The anatomy of a DQG certificate for the nitrite ion (NO₂⁻) with N–O1 at 1.8 Å, (8e, 7o)

The model geometry is C2v, with these bond lengths in Å: each N–O 1.25. Angle: O1–N–O2 117°. From there N–O1 is set to 1.8 Å, the pieces moving rigidly. H is the Coulomb Hamiltonian of 8 electrons in the 7 natural orbitals of a ¹A′ CASSCF/cc-pVDZ solution, with 8 inner orbitals (8 a′) kept full. This finite model is defined by its integrals in double precision, and its lower bounds say nothing about the continuum.

Orbitals (Cs labels; main atomic weights):
1 (a′): σ(N–O2); O2 2p 55%, N 2p 42%
2 (a″): π(N–O); O2 2p 45%, N 2p 45%
3 (a″): nonbonding π; O1 2p 75%, O2 2p 23%
4 (a′): σ(N–O1); O1 2p 52%, N 2p 43%
5 (a′): σ*(N–O1); O1 2p 46%, N 2p 42%
6 (a″): π*(N–O); N 2p 53%, O2 2p 31%
7 (a′): σ*(N–O2); N 2p 41%, O2 2p 31%

The determinant Φ with occupations |2222000⟩ lies at −203.9217 hartree. E is H's lowest singlet eigenvalue, in millihartree (mEh) from there, and −E will be called the correlation energy. Which spin and symmetry blocks of the D, Q and G conditions carry the lower bound, and which squares hold its slack?

Energy bounds are rounded outwards (lower ones down, upper ones up). The gaps and percentages that follow come from the printed numbers, except the channels' shares in Φ and Ψ, which are rounded to add up to 100%.

⟨H⟩ is linear in the one- and two-electron density matrices (the moments), so its minimum under conditions that every state obeys is a lower bound, here certified in interval arithmetic. The minimizing moments are called the optimum. With annihilators a, occupations n = a†a and their total N, ⟨B†B⟩ ≥ 0 for any linear combination B of monomials aa (D), a†a† (Q) or a†a (G). For aaa (T1) or a†aa (T2), the three-electron terms cancel in ⟨B†B + BB†⟩ ≥ 0. T2′ is ⟨B†B + CC†⟩ ≥ 0, where C is of type a†aa and B adds single annihilators to it. The moments are spin-invariant, and obey the sum rules ⟨X(N − 8)⟩ = ⟨XS_z⟩ = 0 for X = 1 or a†a. So the 8 electrons form 10 singlet and 18 triplet pairs, and the 6 holes 6 and 9. The singlet operators are P(p,q) = (a_p↑a_q↓ + a_q↑a_p↓)/√2, P(p,p) = a_p↑a_p↓ and C(p,q) = (a†_p↑a_q↑ + a†_p↓a_q↓)/√2, and the triplets are represented by R(p,q) = a_p↑a_q↑ and M(p,q) = a†_p↑a_q↓. Each condition thus splits into a singlet and a triplet channel, which are matrices with a row for each operator.

Full CI (254 ¹A′ functions) gives a state Ψ with the leading weights |2222000⟩ 0.839, |2220200⟩ 0.044, |2211110⟩ 0.035, |2202020⟩ 0.020, |2022020⟩ 0.013, |2121110⟩ 0.010 and occupations 1.968, 1.942, 1.903, 1.848, 0.154, 0.153, 0.032. Ψ proves E ≤ −206.03 and is numerically exact, so a lower bound's gap to that is its own slack. DQG gives E ≥ −228.3 in 0.09 s, a gap of 22.27 mEh, or 11% of the correlation energy.

The multipliers found write H − L = Σ w B†B, with L the bound and w ≥ 0 in mEh, up to the sum rules and the spin average. So in Φ the squares add up to −L = 228.3 mEh. These are the largest, with the leading terms of each normalized B (all such details are uncertified).
block | terms of B that annihilate Φ | its other terms | w | ⟨B†B⟩ in Φ | product
G singlet A′ | 0.55 C(4,5) − 0.53 C(1,7) − 0.32 C(2,6) + … | −0.23 C(3,3) + 0.22 C(5,4) + 0.19 C(1,1) − 0.15 C(6,2) + 0.11 C(2,2) + … | 1152 | 0.093 | 107
G singlet A′ | 0.65 C(1,7) + 0.35 C(7,7) − 0.23 C(5,5) + … | 0.34 C(1,1) − 0.22 C(4,4) − 0.15 C(3,3) − 0.13 C(6,3) + 0.09 C(6,2) + … | 1704 | 0.034 | 57.9
G singlet A′ | 0.63 C(2,6) − 0.44 C(3,6) − 0.30 C(7,7) + … | −0.25 C(1,1) + 0.15 C(2,2) − 0.13 C(6,3) + 0.09 C(5,4) + 0.09 C(3,3) + … | 303 | 0.034 | 10.3
Q singlet A′ | 0.67 P†(2,2) − 0.54 P†(2,3) − 0.27 P†(3,6) + … | 0.17 P†(6,6) + 0.05 P†(7,7) + … | 315 | 0.031 | 9.77
That is 81% of the sum.

In Ψ they add up to the gap, and the bound would be exact if every B annihilated Ψ. These are the largest there.
block | terms of B that annihilate Φ | its other terms | w | ⟨B†B⟩ in Ψ | product
G singlet A′ | 0.55 C(4,5) − 0.53 C(1,7) − 0.32 C(2,6) + … | −0.23 C(3,3) + 0.22 C(5,4) + 0.19 C(1,1) − 0.15 C(6,2) + 0.11 C(2,2) + … | 1152 | 0.0064 | 7.37
G singlet A′ | 0.65 C(1,7) + 0.35 C(7,7) − 0.23 C(5,5) + … | 0.34 C(1,1) − 0.22 C(4,4) − 0.15 C(3,3) − 0.13 C(6,3) + 0.09 C(6,2) + … | 1704 | 0.0020 | 3.41
G singlet A′ | 0.63 C(2,6) − 0.44 C(3,6) − 0.30 C(7,7) + … | −0.25 C(1,1) + 0.15 C(2,2) − 0.13 C(6,3) + 0.09 C(5,4) + 0.09 C(3,3) + … | 303 | 0.0046 | 1.39
G singlet A′ | 0.50 C(2,6) − 0.48 C(1,7) − 0.35 C(4,5) + … | 0.36 C(1,1) − 0.18 C(2,2) − 0.12 C(4,4) − 0.11 C(5,4) + 0.08 C(6,3) + … | 265 | 0.0044 | 1.17
That is 60% of the sum.

Each channel's share of those two sums, over all its squares before rounding, and the bound without it:
channel | rows | in Φ | in Ψ | E ≥ without it | factor on the gap
D singlet | 28 | 2% | 3% | −231.9 | ×1.16
D triplet | 21 | < 1% | < 1% | −228.3 | ×1.00
Q singlet | 28 | 11% | 8% | −245.1 | ×1.75
Q triplet | 21 | 1% | 6% | −232.3 | ×1.18
G singlet | 49 | 80% | 72% | −831 | ×28.1
G triplet | 49 | 6% | 11% | −236.0 | ×1.35

Without the G singlet, the optimum violates G, for example on orbitals 3 [nonbonding π], 4 [σ(N–O1)], 5 [σ*(N–O1)] and 6 [π*(N–O)]. Take B₁ = a†₅↓a₄↓, B₂ = a†₆↓a₃↓ and B₃ = a†₄↑a₅↑.
rounded mean of | Ψ | optimum
B₁†B₁ = n₄↓(1−n₅↓) = n₄↓ − n₄↓n₅↓ | 0.921 | 0.702
B₂†B₂ = n₃↓(1−n₆↓) = n₃↓ − n₃↓n₆↓ | 0.922 | 0.635
B₃†B₃ = (1−n₄↑)n₅↑ = n₅↑ − n₄↑n₅↑ | 0.074 | 0.232
B₁†B₂ = a†₄↓a₅↓a†₆↓a₃↓ = −a†₄↓a†₆↓a₅↓a₃↓ | −0.036 | −0.015
B₁†B₃ = a†₄↓a₅↓a†₄↑a₅↑ = a†₄↑a†₄↓a₅↓a₅↑ | −0.204 | −0.375
B₂†B₃ = a†₃↓a₆↓a†₄↑a₅↑ = −a†₃↓a†₄↑a₆↓a₅↑ | 0.098 | 0.328
For B = B₁ − B₂ + 2B₃, the last column gives ⟨B†B⟩ = 0.702 + 0.635 + 4×0.232 + 2×0.015 − 4×0.375 − 4×0.328 = −0.517, against 1.003 in Ψ.

Without the Q singlet, the optimum violates Q, for example on orbitals 2 [π(N–O)], 3 [nonbonding π] and 6 [π*(N–O)]. Take B₁ = a†₆↑a†₆↓, B₂ = a†₃↑a†₃↓ and B₃ = a†₂↑a†₂↓.
rounded mean of | Ψ | optimum
B₁†B₁ = (1−n₆↑)(1−n₆↓) = 1 − n₆↑ − n₆↓ + n₆↑n₆↓ | 0.893 | 0.825
B₂†B₂ = (1−n₃↑)(1−n₃↓) = 1 − n₃↑ − n₃↓ + n₃↑n₃↓ | 0.026 | 0.025
B₃†B₃ = (1−n₂↑)(1−n₂↓) = 1 − n₂↑ − n₂↓ + n₂↑n₂↓ | 0.016 | 0.010
B₁†B₂ = a₆↓a₆↑a†₃↑a†₃↓ = a†₃↑a†₃↓a₆↓a₆↑ | −0.134 | −0.198
B₁†B₃ = a₆↓a₆↑a†₂↑a†₂↓ = a†₂↑a†₂↓a₆↓a₆↑ | −0.115 | −0.168
B₂†B₃ = a₃↓a₃↑a†₂↑a†₂↓ = a†₂↑a†₂↓a₃↓a₃↑ | 0.016 | −0.036
For B = B₁ + 2B₂ + 2B₃, the last column gives ⟨B†B⟩ = 0.825 + 4×0.025 + 4×0.010 − 4×0.198 − 4×0.168 − 8×0.036 = −0.787, against 0.193 in Ψ.

Without the G triplet, the optimum violates G, for example on orbitals 4 [σ(N–O1)] and 5 [σ*(N–O1)]. Take B₁ = a†₄↑a₄↓ and B₂ = a†₅↑a₅↓.
rounded mean of | Ψ | optimum
B₁†B₁ = (1−n₄↑)n₄↓ = n₄↓ − n₄↑n₄↓ | 0.027 | 0.020
B₂†B₂ = (1−n₅↑)n₅↓ = n₅↓ − n₅↑n₅↓ | 0.027 | 0.017
B₁†B₂ = a†₄↓a₄↑a†₅↑a₅↓ = a†₄↓a†₅↑a₅↓a₄↑ | −0.024 | −0.028
In the last column the cross term's size exceeds the Cauchy–Schwarz limit √(0.020×0.017) = 0.018. For B = B₁ + B₂, ⟨B†B⟩ = 0.020 + 0.017 − 2×0.028 = −0.019, against 0.006 in Ψ.

Without the Q triplet, the optimum violates Q, for example on orbitals 2 [π(N–O)] and 6 [π*(N–O)]. For B = a†₂↑a†₆↑, B†B = (1−n₂↑)(1−n₆↑) = 1 − n₂↑ − n₆↑ + n₂↑n₆↑ has the mean 0.002 in Ψ, but −0.006 in that optimum.

Without the D singlet, the optimum violates D, for example on orbitals 4 [σ(N–O1)], 5 [σ*(N–O1)] and 7 [σ*(N–O2)]. Take B₁ = a₄↓a₄↑, B₂ = a₅↓a₅↑ and B₃ = a₇↓a₇↑.
rounded mean of | Ψ | optimum
B₁†B₁ = n₄↑n₄↓ | 0.897 | 0.874
B₂†B₂ = n₅↑n₅↓ | 0.050 | 0.069
B₃†B₃ = n₇↑n₇↓ | 0.007 | 0.010
B₁†B₂ = a†₄↑a†₄↓a₅↓a₅↑ | −0.204 | −0.238
B₁†B₃ = a†₄↑a†₄↓a₇↓a₇↑ | −0.005 | −0.056
B₂†B₃ = a†₅↑a†₅↓a₇↓a₇↑ | 0.002 | −0.012
For B = B₁ + 3B₂ + 3B₃, the last column gives ⟨B†B⟩ = 0.874 + 9×0.069 + 9×0.010 − 6×0.238 − 6×0.056 − 18×0.012 = −0.395, against 0.192 in Ψ.

Dropping a single symmetry block of G gives these lower bounds, and factors on the gap.
symmetry | rows | singlet | triplet
A′ | 25 | −830 (×28.0) | −235.8 (×1.34)
A″ | 24 | −232.9 (×1.21) | −228.5 (×1.01)

Adding three-index channels to DQG, one at a time:
added | rows | E ≥ | gap closed | seconds
T1 doublet | 112 | −220.24 | 36% | 0.2
T1 quartet | 35 | −226.5 | 8.1% | 0.1
T2′ doublet | 350 | −212.80 | 70% | 1
T2′ quartet | 147 | −220.17 | 37% | 0.2
all four | 644 | −212.78 | 70% | 1.2